Casimir bounds for a Heisenberg magnet in a field on a square with a triangular roof

Site i has spin sᵢ and spin vector Sᵢ (ħ = 1). Enclose the lowest eigenvalue E₀ of
  (a) H = 5S₁·S₂ + 2S₁·S₄ + 2S₁·S₅ + 2S₂·S₃ + 2S₂·S₅ + 3S₃·S₄ − 4Σᵢ Sᵢᶻ, with all spins 1/2
  (b) H = 3S₁·S₂ + 3S₁·S₄ + 3S₁·S₅ + 3S₂·S₃ + 3S₂·S₅ + S₃·S₄ − 5Σᵢ Sᵢᶻ, with all spins 1/2

Bounds are rounded outwards (lower ones down, upper ones up). Percentages come from the rounded numbers as printed.

(a) Giving each term its own lowest eigenvalue, E₀ ≥ −22. Larger blocks can do better, and the addition of angular momenta solves some of them.

If the spins of two groups of sites add up to p ≥ q, the scalar product of their spin vectors is at least −q(p + 1). Two groups of sites whose spins add up to p and q have, at total spin S, a scalar product of at least [S(S+1) − p(p+1) − q(q+1)]/2. When a block's field μ equals one of its allowed values of S, S(S+1)/2 − μS is least there. Allowing single bonds to take shares of the field, write H as the sum of the left sides in
  4S₁·S₂ ≥ −4·(1/2)·(3/2) = −3
  S₁·S₂ − (S₁ + S₂)ᶻ ≥ (2 − 2·(3/4))/2 − 1 = −3/4
  S₁·S₄ ≥ −(1/2)·(3/2) = −3/4
  S₁·S₄ − (S₁ + S₄)ᶻ ≥ −3/4
  2[S₁·S₅ − (S₁ + S₅)ᶻ] ≥ 2[(2 − 2·(3/4))/2 − 1] = −3/2
  S₂·S₃ ≥ −3/4
  S₂·S₃ − (S₂ + S₃)ᶻ ≥ −3/4
  2[S₂·S₅ − (S₂ + S₅)ᶻ] ≥ −3/2
  3[S₃·S₄ − (S₃ + S₄)ᶻ] ≥ 3[(2 − 2·(3/4))/2 − 1] = −9/4
The shared terms add up: 4 + 1 = 5 for S₁·S₂; −1 − 1 − 2 = −4 for S₁ᶻ, S₂ᶻ; 1 + 1 = 2 for S₁·S₄, S₂·S₃; −1 − 3 = −4 for S₄ᶻ, S₃ᶻ; −2 − 2 = −4 for S₅ᶻ. So E₀ ≥ −12.

Allowing stars (a site with some of its neighbours), write H as the sum of the left sides in
  S₁·S₂ − (S₁ + S₂)ᶻ ≥ −3/4
  3[S₃·S₄ − (S₃ + S₄)ᶻ] ≥ −9/4
  (4/3)S₁·(S₂ + S₄) ≥ −(4/3)·(1/2)·2 = −4/3
  (4/3)[S₁·(S₂ + S₅) − (3/2)(S₁ + S₂ + S₅)ᶻ] ≥ (4/3)[(15/4 − 3/4 − 2)/2 − 9/4] = −7/3
  (2/3)[S₁·(S₄ + S₅) − (3/2)(S₁ + S₄ + S₅)ᶻ] ≥ (2/3)[(15/4 − 3/4 − 2)/2 − 9/4] = −7/6
  (2/3)[S₂·(S₃ + S₅) − (3/2)(S₂ + S₃ + S₅)ᶻ] ≥ −7/6
  (4/3)S₂·(S₁ + S₃ + S₅) ≥ −(4/3)·(1/2)·(5/2) = −5/3
Here 1 + 4/3 + 4/3 + 4/3 = 5 for S₁·S₂; −1 − (4/3)·(3/2) − (2/3)·(3/2) = −4 for S₁ᶻ, S₂ᶻ; −3 − (2/3)·(3/2) = −4 for S₃ᶻ, S₄ᶻ; 4/3 + 2/3 = 2 for S₁·S₄, S₁·S₅; −(4/3)·(3/2) − (2/3)·(3/2) − (2/3)·(3/2) = −4 for S₅ᶻ; 2/3 + 4/3 = 2 for S₂·S₃, S₂·S₅. So E₀ ≥ −32/3 ≥ −10.6667.

Over all pairs of a group with total spin S, Σ Sᵢ·Sⱼ = [S(S+1) − Σ sᵢ(sᵢ+1)]/2. Allowing fully connected groups, write H as the sum of the left sides in
  (1/2)(−S₅ᶻ) ≥ −1/4
  3[S₃·S₄ − (S₃ + S₄)ᶻ] ≥ −9/4
  (4/3)S₁·(S₂ + S₄) ≥ −4/3
  (1/3)[S₁·(S₂ + S₄) − (3/2)(S₁ + S₂ + S₄)ᶻ] ≥ (1/3)[(15/4 − 3/4 − 2)/2 − 9/4] = −7/12
  (1/3)[S₁·(S₄ + S₅) − (3/2)(S₁ + S₄ + S₅)ᶻ] ≥ −7/12
  (4/3)S₂·(S₁ + S₃) ≥ −4/3
  (1/3)[S₂·(S₁ + S₃) − (3/2)(S₁ + S₂ + S₃)ᶻ] ≥ −7/12
  (1/3)[S₂·(S₃ + S₅) − (3/2)(S₂ + S₃ + S₅)ᶻ] ≥ −7/12
  (5/3)[S₁·S₂ + S₁·S₅ + S₂·S₅ − (3/2)(S₁ + S₂ + S₅)ᶻ] ≥ (5/3)[(15/4 − 3·(3/4))/2 − 9/4] = −5/2
Here −1/2 − (1/3)·(3/2) − (1/3)·(3/2) − (5/3)·(3/2) = −4 for S₅ᶻ; −3 − (1/3)·(3/2) − (1/3)·(3/2) = −4 for S₃ᶻ, S₄ᶻ; 4/3 + 1/3 + 4/3 + 1/3 + 5/3 = 5 for S₁·S₂; 4/3 + 1/3 + 1/3 = 2 for S₁·S₄, S₂·S₃; −(1/3)·(3/2) − (1/3)·(3/2) − (1/3)·(3/2) − (5/3)·(3/2) = −4 for S₁ᶻ, S₂ᶻ; 1/3 + 5/3 = 2 for S₁·S₅, S₂·S₅. So E₀ ≥ −10. Allowing bipartite blocks (two groups with every bond between them) gains nothing.

For an upper bound, take the state with
  the singlet S₁·S₂ = −3/4
  S₃ᶻ = S₄ᶻ = S₅ᶻ = 1/2
A bond between separate factors of the state gives ⟨Sᵢᶻ⟩⟨Sⱼᶻ⟩. This gives ⟨H⟩ = 5·(−3/4) + 3·(1/2)·(1/2) − 4·(3/2) = −9.

Hence −10 ≤ E₀ ≤ −9, a gap of 11% of the trial energy's depth below the spectrum's mean (at 0). Numerically (uncertified) E₀ ≈ −9.3028, so the lower bound has 70% of the slack.

(b) Term by term, E₀ ≥ −49/2.

Allowing single bonds to take shares of the field, write H as the sum of the left sides in
  2(−S₃ᶻ) ≥ −1
  −S₄ᶻ ≥ −1/2
  3S₁·S₂ ≥ −3·(1/2)·(3/2) = −9/4
  3[S₁·S₄ − (S₁ + S₄)ᶻ] ≥ −9/4
  S₁·S₅ ≥ −3/4
  2[S₁·S₅ − (S₁ + S₅)ᶻ] ≥ −3/2
  S₂·S₃ ≥ −3/4
  2[S₂·S₃ − (S₂ + S₃)ᶻ] ≥ −3/2
  3[S₂·S₅ − (S₂ + S₅)ᶻ] ≥ −9/4
  S₃·S₄ − (S₃ + S₄)ᶻ ≥ −3/4
Here −2 − 2 − 1 = −5 for S₃ᶻ; −1 − 3 − 1 = −5 for S₄ᶻ; −3 − 2 = −5 for S₁ᶻ; 1 + 2 = 3 for S₁·S₅, S₂·S₃; −2 − 3 = −5 for S₅ᶻ, S₂ᶻ. So E₀ ≥ −27/2 = −13.5.

Allowing stars, write H as the sum of the left sides in
  S₁·S₄ − (S₁ + S₄)ᶻ ≥ −3/4
  S₂·S₃ − (S₂ + S₃)ᶻ ≥ −3/4
  (1/2)[S₂·S₅ − (S₂ + S₅)ᶻ] ≥ (1/2)[(2 − 2·(3/4))/2 − 1] = −3/8
  S₃·S₄ − (S₃ + S₄)ᶻ ≥ −3/4
  (1/3)[S₁·(S₂ + S₄) − (3/2)(S₁ + S₂ + S₄)ᶻ] ≥ −7/12
  (13/12)S₁·(S₂ + S₅) ≥ −(13/12)·(1/2)·2 = −13/12
  (5/3)[S₁·(S₄ + S₅) − (3/2)(S₁ + S₄ + S₅)ᶻ] ≥ (5/3)[(15/4 − 3/4 − 2)/2 − 9/4] = −35/12
  (2/3)[S₂·(S₁ + S₃) − (3/2)(S₁ + S₂ + S₃)ᶻ] ≥ −7/6
  (11/12)S₂·(S₁ + S₅) ≥ −(11/12)·(1/2)·2 = −11/12
  (4/3)[S₂·(S₃ + S₅) − (3/2)(S₂ + S₃ + S₅)ᶻ] ≥ −7/3
  (1/4)S₅·(S₁ + S₂) ≥ −(1/4)·(1/2)·2 = −1/4
Here 1 + 1/3 + 5/3 = 3 for S₁·S₄; −1 − (1/3)·(3/2) − (5/3)·(3/2) − (2/3)·(3/2) = −5 for S₁ᶻ; −1 − 1 − (1/3)·(3/2) − (5/3)·(3/2) = −5 for S₄ᶻ; 1 + 2/3 + 4/3 = 3 for S₂·S₃; −1 − 1/2 − (1/3)·(3/2) − (2/3)·(3/2) − (4/3)·(3/2) = −5 for S₂ᶻ; −1 − 1 − (2/3)·(3/2) − (4/3)·(3/2) = −5 for S₃ᶻ; 1/2 + 11/12 + 4/3 + 1/4 = 3 for S₂·S₅; −1/2 − (5/3)·(3/2) − (4/3)·(3/2) = −5 for S₅ᶻ; 1/3 + 13/12 + 2/3 + 11/12 = 3 for S₁·S₂; 13/12 + 5/3 + 1/4 = 3 for S₁·S₅. So E₀ ≥ −95/8 = −11.875.

Allowing fully connected groups, write H as the sum of the left sides in
  (1/2)[S₁·S₄ − (S₁ + S₄)ᶻ] ≥ −3/8
  (1/2)[S₂·S₃ − (S₂ + S₃)ᶻ] ≥ −3/8
  S₃·S₄ − (S₃ + S₄)ᶻ ≥ −3/4
  (1/6)S₁·(S₂ + S₄) ≥ −(1/6)·(1/2)·2 = −1/6
  (2/3)[S₁·(S₂ + S₄) − (3/2)(S₁ + S₂ + S₄)ᶻ] ≥ −7/6
  (5/3)[S₁·(S₄ + S₅) − (3/2)(S₁ + S₄ + S₅)ᶻ] ≥ −35/12
  (1/6)S₂·(S₁ + S₃) ≥ −1/6
  (2/3)[S₂·(S₁ + S₃) − (3/2)(S₁ + S₂ + S₃)ᶻ] ≥ −7/6
  (5/3)[S₂·(S₃ + S₅) − (3/2)(S₂ + S₃ + S₅)ᶻ] ≥ −35/12
  (4/3)[S₁·S₂ + S₁·S₅ + S₂·S₅] ≥ (4/3)(3/4 − 3·(3/4))/2 = −1
Here 1/2 + 1/6 + 2/3 + 5/3 = 3 for S₁·S₄, S₂·S₃; −1/2 − (2/3)·(3/2) − (5/3)·(3/2) − (2/3)·(3/2) = −5 for S₁ᶻ; −1/2 − 1 − (2/3)·(3/2) − (5/3)·(3/2) = −5 for S₄ᶻ, S₃ᶻ; −1/2 − (2/3)·(3/2) − (2/3)·(3/2) − (5/3)·(3/2) = −5 for S₂ᶻ; 1/6 + 2/3 + 1/6 + 2/3 + 4/3 = 3 for S₁·S₂; 5/3 + 4/3 = 3 for S₁·S₅, S₂·S₅; −(5/3)·(3/2) − (5/3)·(3/2) = −5 for S₅ᶻ. So E₀ ≥ −11. Allowing bipartite blocks gains nothing.

For an upper bound, take the state with
  S₁ + S₃ + S₅ (spin 3/2) and S₂ coupled to spin 1 up, with scalar product −5/4 and ⟨S₁ᶻ⟩ = ⟨S₃ᶻ⟩ = ⟨S₅ᶻ⟩ = 5/12, ⟨S₂ᶻ⟩ = −1/4
  S₄ᶻ = 1/2
In a group of sites at its largest spin p, Sᵢ acts as sᵢ/p times the group's spin, and an inner bond gives sᵢsⱼ. The moments follow from a rule: if spins p and q are coupled to total spin S with Sᶻ = S, the first has the mean z component [S(S+1) + p(p+1) − q(q+1)]/(2S + 2). This gives ⟨H⟩ = 3·(−5/12) + 3·(5/12)·(1/2) + 3·(1/4) + 3·(−5/12) + 3·(−5/12) + (5/12)·(1/2) − 5·(3/2) = −29/3 ≤ −9.6666.

Hence −11 ≤ E₀ ≤ −9.6666, a gap of 14% of the trial energy's depth below the spectrum's mean (at 0). Numerically E₀ ≈ −10.0549, so the lower bound has 71% of the slack.